Choosing moments to bound the energy of a C₁₁H₁₁ radical with one pentagon in the extended Hubbard model

The molecule is C₁₁H₁₁, with the SMILES [CH2]C(=CC=C)C=C1C=CC=C1. Its 11 carbons, numbered in that order, have one π orbital each, and the 11 bonds are 1–2–3–4–5, 6–7–8–9–10–11, 2–6 and 7–11. The Hamiltonian is H = −t Σ hᵢⱼ + U Σ nᵢ↑nᵢ↓ + V Σ (nᵢ − 1)(nⱼ − 1), where hᵢⱼ = Σσ (c†ᵢσ cⱼσ + h.c.) hops along a bond. Here t = 1, U = 3 and V = 0.5 on the bonds, so energies are in units of t.

E₀ is the lowest energy of this finite lattice model with 11 π electrons. Which of nine families of constraints raise a lower bound on it most cheaply?

Bounds are rounded outwards (lower ones down, upper ones up). Unless stated otherwise, gaps and percentages come from the printed numbers.

The Hückel levels are −2.206, −1.844, −1.241, −0.806, −0.618, 0, 0.184, 1.133, 1.618, 1.684 and 2.096, so 11 free electrons leave an open shell, with one in the orbital at 0, at a total of −13.43. With the interaction, the best determinant found gives E₀ ≤ −6.906, and a Lanczos vector of spin 1/2 over 213,444 determinants gives E₀ ≤ −7.905. Their difference, 0.999, serves as the correlation energy.

A ground state chosen with total Sᶻ = ½ makes the matrix ⟨A†B⟩ positive semidefinite for A, B in any list of operators, and has ⟨A†(Σnᵢ − 11)⟩ = ⟨A†(Sᶻ − ½)⟩ = 0, so the least ⟨H⟩ under these conditions is a lower bound. The first list has 1, cᵢσ, nᵢ, nᵢ↑nᵢ↓, cᵢ↑cᵢ↓, the spins Sᵢ and their adjoints. Averaging over the symmetry (8↔11, 9↔10) leaves 528 unknown moments, and the bound is −13.228. No state has the optimal moments found. They make atom 4 empty, single and double with probabilities p₀ = 0.000, p₁ = 1.000 and p₂ = 0.000, for which Cauchy–Schwarz limits √(⟨h₃₄⟩² + ⟨h₄₅⟩²) to √(8p₁)(√p₀ + √p₂) = 0.00, yet they have √(1.190² + 1.556²) = 1.96.

At atom 2 the equations of motion are
  [c₂↑, H] = −c₁↑ − c₃↑ − c₆↑ + 3n₂↓c₂↑ + φc₂↑,
  [n₂↓c₂↑, H] = 3n₂↓c₂↑ + φn₂↓c₂↑ − (n₂↓c₁↑ − S⁻₂c₁↓ + c†₁↓c₂↑c₂↓) − (n₂↓c₃↑ − S⁻₂c₃↓ + c†₃↓c₂↑c₂↓) − (n₂↓c₆↑ − S⁻₂c₆↓ + c†₆↓c₂↑c₂↓),
where φ = 0.5(n₁ − 1) + 0.5(n₃ − 1) + 0.5(n₆ − 1) is the potential of the other atoms.
They suggest some of these nine candidates, each taken together with adjoints, spin-rotated images and i ↔ j:
- Hubbard operators: nᵢ↓cᵢ↑ on the 11 atoms
- bond hops: c†ᵢσ cⱼσ′ on the 11 bonds
- spin-dressed electrons: Sᶻᵢcⱼ↑ + S⁻ᵢcⱼ↓ on the 11 bonds
- charge-dressed electrons: nᵢcⱼ↑ on the 11 bonds
- pair-dressed holes: c†ⱼ↓cᵢ↑cᵢ↓ on the 11 bonds
- assisted hops: Σσ (nᵢ,−σ − ½)c†ᵢσ cⱼσ on the 11 bonds
- spin-dressed Hubbard operators: Sᶻᵢ(nⱼ↓ − ½)cⱼ↑ + S⁻ᵢ(nⱼ↑ − ½)cⱼ↓ on the 11 bonds
- distant spin dressings: Sᶻᵢcₖ↑ + S⁻ᵢcₖ↓ on the 13 pairs i, k two bonds apart
- two-site density matrices: ρ ⪰ 0 on the 11 bonds

Each round tries every candidate left. The table gives the share of the remaining gap that it closes, and in brackets the moments that it adds. Of those that close at least 2% and a third of the round's largest share, the best per added moment is kept. A row ends when its family is kept, and too large means over 3500 moments. Nothing tried in round 5 reaches 2%, so we stop there. Figures for sets whose bounds aren't printed use unrounded values.

candidate | round 1 | round 2 | round 3 | round 4 | round 5
Hubbard operators | 73% (230) | 61% (178)
bond hops | 79% (958) | 68% (924) | 38% (924) | 6% (866) | too large
spin-dressed electrons | 0% (604) | 34% (552) | 40% (810) | 50% (1255)
charge-dressed electrons | 53% (576) | 29% (524) | 44% (782)
pair-dressed holes | 42% (539) | 16% (505) | 5% (763) | 21% (1188) | too large
assisted hops | 43% (752) | 28% (700) | 12% (690) | 0% (652) | 1% (604)
spin-dressed Hubbard operators | <0.1% (652) | 8% (600) | 27% (810) | 17% (1351) | too large
distant spin dressings | 0% (736) | 12% (736) | 18% (963) | 35% (1545) | too large
two-site density matrices | 34% (52)

round | added | moments | largest block | seconds for the kept set | E₀ ≥ | gap/correlation energy
1 | two-site density matrices | 580 | 26 | 0.8 | −11.394 | 349%
2 | Hubbard operators | 758 | 26 | 1.0 | −9.252 | 135%
3 | charge-dressed electrons | 1540 | 35 | 3.0 | −8.660 | 76%
4 | spin-dressed electrons | 2795 | 52 | 15 | −8.283 | 38%

The spin-dressed electrons work together with the two-site density matrices: they raise the bound by under 0.001 in round 1, but by 1.196 in round 2. Once the Hubbard operators are in, the gain from bond hops falls from 2.371 to 0.506. Leaving one family out of the final set multiplies its gap by 1.00 (two-site density matrices), 3.1 (Hubbard operators), 2.1 (charge-dressed electrons) and 2.00 (spin-dressed electrons).

Here are some uncertified moments of the optima found, beside the symmetry-averaged trial state's. Some spin correlations are left out.

moment | round 1 | round 2 | round 4 | trial state
⟨n₁⟩ | 0.996 | 0.994 | 0.990 | 0.983
⟨n₂⟩ | 0.994 | 1.000 | 0.992 | 0.996
⟨n₃⟩ | 0.996 | 0.993 | 0.990 | 0.991
⟨n₄⟩ | 1.004 | 0.996 | 0.993 | 0.998
⟨n₅⟩ | 0.987 | 0.995 | 0.993 | 0.996
⟨n₁↑n₁↓⟩ | 0.053 | 0.064 | 0.077 | 0.091
⟨n₂↑n₂↓⟩ | 0.058 | 0.166 | 0.160 | 0.167
⟨n₃↑n₃↓⟩ | 0.070 | 0.129 | 0.117 | 0.124
⟨n₄↑n₄↓⟩ | 0.075 | 0.148 | 0.141 | 0.149
⟨n₅↑n₅↓⟩ | 0.067 | 0.078 | 0.091 | 0.101
⟨h₁₂⟩ | 1.075 | 1.145 | 1.148 | 1.250
⟨h₂₃⟩ | 1.109 | 1.006 | 0.956 | 0.944
⟨h₂₆⟩ | 1.155 | 0.982 | 0.920 | 0.782
⟨h₃₄⟩ | 1.357 | 1.178 | 1.091 | 1.034
⟨h₄₅⟩ | 1.316 | 1.329 | 1.323 | 1.367
⟨S₁·S₂⟩ | – | – | −0.309 | −0.330
⟨S₂·S₃⟩ | – | – | −0.225 | −0.189
⟨S₂·S₆⟩ | – | – | −0.203 | −0.115
⟨S₃·S₄⟩ | – | – | −0.287 | −0.233

The mean occupations per one-electron orbital, each rounded on its own, are:

level | round 1 | round 2 | round 4 | trial state
−2.206 | 1.993 | 1.976 | 1.948 | 1.931
−1.844 | 1.983 | 1.962 | 1.927 | 1.912
−1.241 | 1.944 | 1.906 | 1.862 | 1.862
−0.806 | 1.993 | 1.754 | 1.723 | 1.718
−0.618 | 1.678 | 1.585 | 1.646 | 1.832
0.000 | 1.191 | 1.008 | 1.006 | 0.999
0.184 | 0.175 | 0.551 | 0.488 | 0.320
1.133 | 0.009 | 0.119 | 0.147 | 0.155
1.618 | 0.004 | 0.057 | 0.099 | 0.098
1.684 | 0.017 | 0.050 | 0.091 | 0.101
2.096 | 0.012 | 0.031 | 0.063 | 0.072

With the multipliers checked in interval arithmetic, the families kept give −8.283 ≤ E₀ ≤ −7.905. For other values of V, here is the bracket with the first list and Hubbard operators, and the share of it that one more family closes.

V | 0 | 0.375 | 0.75 | 1.5 | 3
E₀ ≤ | −7.274 | −7.737 | −8.265 | −9.603 | −14.987
E₀ ≥ | −8.216 | −9.058 | −10.032 | −12.603 | −20.500
bond hops | 5% | 35% | 52% | 67% | 57%
spin-dressed electrons | 58% | 35% | 20% | 8% | 4%
charge-dressed electrons | 15% | 42% | 57% | 67% | 49%
pair-dressed holes | 7% | 5% | 3% | 2% | 3%
assisted hops | 0% | 1% | 1% | 4% | 5%
spin-dressed Hubbard operators | 19% | 9% | 4% | 1% | 2%
distant spin dressings | 34% | 24% | 16% | 5% | 2%
two-site density matrices | 0.1% | 8% | 8% | 9% | 8%